Lower bounds from spin-reflection positivity for a 12-site piece of the triangular lattice in the attractive Hubbard model

The sites, with one orbital each, lie on a triangular grid:

 1   2       3
   4   5   6   7
 8   9  10  11
  12

The 21 nearest-neighbour bonds are 1–2, 4–5–6–7, 8–9–10–11, 1–4, 2–4, 2–5, 3–6, 3–7, 4–8, 4–9, 5–9, 5–10, 6–10, 6–11, 7–11, 8–12 and 9–12. The Hamiltonian is H = −t Σ hᵢⱼ + U Σ nᵢ↑nᵢ↓, where hᵢⱼ = Σσ (c†ᵢσ cⱼσ + h.c.) hops along a bond. Here t = −1 and U = −4, so energies are in units of |t|.

E(N) is the lowest energy of this finite lattice model with N electrons. We certify E(10) and its even neighbours.

Bounds are rounded outwards (lower ones down, upper ones up), unless marked ≈. Differences and percentages come from the printed numbers, and errors marked < are rounded up.

Every multiplet of 10 electrons has a state with five of each spin. Its amplitudes form a 792×792 matrix W, indexed by the up and down occupations a and b. H acts as L(W) = TW + WT + D∘W, where T is the one-body operator for five spinless fermions, ∘ multiplies entries and D(a, b) = −4a·b. So D is minus a Gram matrix.

Replacing a Hermitian W by |W| can't raise that term and changes no other, so some lowest state has W₀ ⪰ 0 (Lieb). If W ≻ 0 and L(W) ⪰ eW, then E(10) tr(W₀W) = tr(W₀L(W)) ≥ e tr(W₀W). This matrix form of Barta's bound needs only 792×792 factorizations for 627,264 amplitudes. The one-electron levels are −2.158, −2.084, −1.644, −1.322, −1, −0.699, −0.531, 0.127, 0.977, 1.623, 2.784 and 3.927. W = 1 has L(W) = 2T − 20, so the lowest five give e ≈ 2×(−8.208) − 20 = −36.416. The best determinant found gives −27.27135 and a converged Lanczos vector −28.69988. Errors below are measured from the latter, as shares of the correlation energy between the two, 1.42853.

The matrix exp(−βT) is a number-projected BCS state, and multiplying its entries by exp(−gD), a Gutzwiller factor, keeps it positive. With tr W² = 1 and δ = 10⁻⁷ added to the diagonal, the largest e and the Rayleigh quotient bracket E(10) (a dash is below −100):

β | g = 0 | g = 0.05 | g = 0.1 | g = 0.2 | g = 0.3
0.3 | [−30.6, −27.2] | [−31.3, −26.7] | [−31.9, −26.1] | [−33.0, −24.6] | [−33.9, −23.3]
0.5 | [−70, −27.86] | [−30.2, −27.93] | [−30.4, −27.6] | [−31.7, −26.2] | [−32.8, −24.7]
0.7 | [–, −27.6] | [−42, −28.16] | [−29.61, −28.17] | [−30.8, −27.1] | [−32.1, −25.5]
1.5 | [–, −26.6] | [−70, −27.6] | [−38.6, −28.27] | [−31.3, −28.11] | [−31.2, −26.8]
3 | [–, −25.9] | [−81, −27.1] | [−52, −27.88] | [−44, −28.11] | [−41, −27.0]
10 | [–, −25.7] | [–, −26.8] | [–, −27.6] | [–, −27.95] | [–, −27.0]

The best lower bound here, at β = 0.7 and g = 0.1, errs by 64%, and the best upper bound, at β = 1.5 and g = 0.1, by 30%. The latter state's own lower bound is worse than that of W = 1. Lanczos vectors grown from W = 1 needn't be positive, so δ is tuned for their lower bounds.

steps | least eigenvalue of W | δ | E(10) ≥ | error | E(10) ≤ | error
4 | −0.02 | 0.03 | −32.15 | 242% | −27.521 | 83%
8 | −0.005 | 0.03 | −30.02 | 92% | −28.422 | 19%
12 | −0.006 | 0.1 | −32.37 | 257% | −28.621 | 5.5%
16 | −0.001 | 0.01 | −32.34 | 255% | −28.682 | 1.3%
24 | −2×10⁻⁴ | 0.001 | −29.57 | 61% | −28.6987 | 0.083%
32 | 6×10⁻⁶ | 3×10⁻⁴ | −28.97 | 19% | −28.69983 | 0.0035%
48 | 10⁻⁵ | 10⁻⁵ | −28.7055 | 0.39% | −28.69988 | <0.0008%

After 123 Lanczos steps, W's eigenvalues begin 0.694, 0.301, 0.251, 0.227 and 0.188. With δ = 10⁻⁹ it proves −28.69989 ≤ E(10) ≤ −28.69988, in 4.7 s. Other sectors go the same way.

N | size of W | free electrons | E(N) ≥ | E(N) ≤ | E(N) − E(N − 2)
4 | 66 | −8.484 | −12.3220 | −12.3219 | –
6 | 220 | −11.772 | −18.0177 | −18.0176 | [−5.6958, −5.6956]
8 | 495 | −14.416 | −23.4663 | −23.4662 | [−5.4487, −5.4485]
10 | 792 | −16.416 | −28.6999 | −28.6998 | [−5.2337, −5.2335]
12 | 924 | −17.814 | −33.5554 | −33.5553 | [−4.8556, −4.8554]
14 | 792 | −18.876 | −38.1993 | −38.1992 | [−4.6440, −4.6438]

So at N = 10 the next pair costs 0.3779 to 0.3783 more than the last, against 0.602 for free electrons.